Bazley's bounds for two particles in a two-dimensional trap, with Rydberg-dressed repulsion

Two particles in ℝ² have H = ½(p₁² + p₂² + r₁² + r₂²) + V in oscillator units, with V = 200/(1 + r⁶) at distance r. E is the second level with relative angular momentum 1 (as for polarized fermions) and an unexcited centre of mass.

Bounds are rounded outwards (lower ones down, upper ones up). Gaps come from the printed numbers.

Write the state as f(r) times the free r exp(−r²/4). On f, H = 3 + K + V, and means ⟨…⟩ have the weight r³ exp(−r²/2). Here Krᵏ = k rᵏ − k(k + 2) rᵏ⁻², so Kr² = −8 + 2r². ⟨Krᵏ⟩ = 0 gives ⟨r²⟩ = 4, ⟨r⁴⟩ = 24, ⟨r⁶⟩ = 192, ⟨r⁸⟩ = 1920 and ⟨r¹⁰⟩ = 23040.

K has eigenfunctions f₀ = 1 and f₁ = 1 − (1/4)r², at 0 and 2, and ⟨f₁²⟩ = ⟨1 − (1/2)r² + (1/16)r⁴⟩ = 1 − 2 + 3/2 = 1/2. If P projects on the first n, Schwarz's inequality gives Bazley's V ≥ P(PV⁻¹P)⁻¹P. K plus this smaller operator is an n × n matrix with all other levels untouched, so its levels are lower bounds. V⁻¹ = (1 + r⁶)/200 needs
⟨f₀|1 + r⁶|f₀⟩ = ⟨1 + r⁶⟩ = 1 + 192 = 193
⟨f₀|1 + r⁶|f₁⟩ = ⟨1 − (1/4)r² + r⁶ − (1/4)r⁸⟩ = 1 − 1 + 192 − 480 = −288
⟨f₁|1 + r⁶|f₁⟩ = ⟨1 − (1/2)r² + (1/16)r⁴ + r⁶ − (1/2)r⁸ + (1/16)r¹⁰⟩ = 1345/2.
Normalized, V⁻¹ ≈ [[0.9650, −2.036], [−2.036, 6.725]], which is inverted before rounding.
For n = 2, inverting and adding K gives [[2.8710, 0.8694], [0.8694, 2.4120]], with second eigenvalue 2.6415 + √(0.2295² + 0.8694²) ≈ 3.541 < 4, so E − 3 ≥ 3.540.

Rayleigh–Ritz in the same functions gives upper bounds. Here are the bounds on E − 3, with gaps relative to V's shift of this level, about 2.29.
n | lower | upper | gap
2 | 3.540 | 54.267 | 2215%
3 | 3.971 | 5.880 | 83%
4 | 4.001 | 4.444 | 19%
8 | 4.252 | 4.301 | 2.1%
16 | 4.2891 | 4.2936 | 0.20%
32 | 4.29298 | 4.29311 | 0.0057%
Inner projections and Rayleigh–Ritz on 24 powers of r, odd ones included (0.30 s), give 4.2930748 ≤ E − 3 ≤ 4.2930797. Altogether 7.2930748 ≤ E ≤ 7.2930797.